A stack of three layers of electrons

Fermions with the Coulomb interaction fill parallel planes, each with density 1/(πr_s²) and a neutralizing background in that plane, with no tunnelling. In Hartree units, we bound the ground-state energy per particle, ε, for d = 1.5, 4 and 10.

Layer | Height z | Charge | r_s | Flavours | Principal masses
1 | 0 | −1 | 4 | 4 | 2, 4
2 | d | −1 | 4 | 2 | 1, 5
3 | 2d | −1 | 6 | 2 | 5, 10

Bounds on ε are rounded outwards (lower ones down, upper ones up). Gaps and the trial's gain come from the printed numbers.

A layer with ν flavours has kinetic energy at least t = 1/(ν m r_s²), and its Fermi sea has the exchange energy −8/(3π√ν r_s), with m the masses' geometric mean and exchange reduced by the ellipse. From above, each layer is independently a sea, a polarized sea or a crystal (a polarized determinant of Gaussians on a triangular lattice). Let x be its share of the particles.

Layer | Share x | t | Exchange | Best state | Kinetic | Potential
1 | 9/22 | 0.00552 | −0.105 | crystal | 0.0406 | −0.2436
2 | 9/22 | 0.0140 | −0.144 | crystal | 0.0476 | −0.2296
3 | 4/22 | 0.00196 | −0.0993 | crystal | 0.0137 | −0.1735
So Σxt = 0.0083 and ε ≤ −0.186.

From below (Onsager, Lieb–Narnhofer), smear each charge of layer i, and its background, over a ball of radius Rᵢ, and let zᵢⱼ be the layers' distances. By Newton's theorem that can only lower repulsion. The smeared energy is positive, once the self-energies 3x/(5R) are added. A sheet's potential is −2πn|z|, so unsmearing the backgrounds costs xᵢ⟨|zᵢⱼ + h − h′| − zᵢⱼ⟩/r_s,j² for each ordered pair of layers, h and h′ being heights in their balls. Within a layer that's 18xR/(35r_s²). For hollow shells 3/5 and 18/35 become 1/2 and 2/3.

d = 1.5 | 1 | 2 | 3
R | 3.1 | 3 | 3.4
R/r_s | 0.78 | 0.75 | 0.57
self-energy | 0.0792 | 0.0818 | 0.0321
own background | 0.0408 | 0.0394 | 0.0088
The overlap 1–2 (3.1 + 3 > 1.5) costs 0.0252, 2–3 (3 + 3.4 > 1.5) costs 0.0126 and 1–3 (3.1 + 3.4 > 3) costs 0.0027. So ε ≥ 0.0083 − 0.1931 − 0.0890 − 0.0405, which certifies −0.315.

d = 4 | 1 | 2 | 3
R | 3.9 | 3.7 | 4.8
R/r_s | 0.98 | 0.93 | 0.80
self-energy | 0.0629 | 0.0663 | 0.0227
own background | 0.0513 | 0.0487 | 0.0125
The overlap 1–2 (3.9 + 3.7 > 4) costs 0.0039 and 2–3 (3.7 + 4.8 > 4) costs 0.0033. The remaining overlap 1–3 costs less than 0.0001. So ε ≥ 0.0083 − 0.1519 − 0.1125 − 0.0073, which certifies −0.264.

d = 10 | 1 | 2 | 3
R | 4.3 | 4.3 | 6.5
R/r_s | 1.1 | 1.1 | 1.1
self-energy | 0.0571 | 0.0571 | 0.0168
own background | 0.0565 | 0.0565 | 0.0169
The overlap 2–3 costs less than 0.0001. So ε ≥ 0.0083 − 0.1310 − 0.1299 − 0.0001, which certifies −0.253.

ε ≥ | d = 1.5 | d = 4 | d = 10
equal shells | −0.330 (R = 2.5) | −0.276 (R = 3.1) | −0.266 (R = 3.7)
unequal shells | −0.330 | −0.275 | −0.263
unequal balls | −0.315 | −0.264 | −0.253
best gap/0.194, the trial's gain over Σxt | 66% | 40% | 35%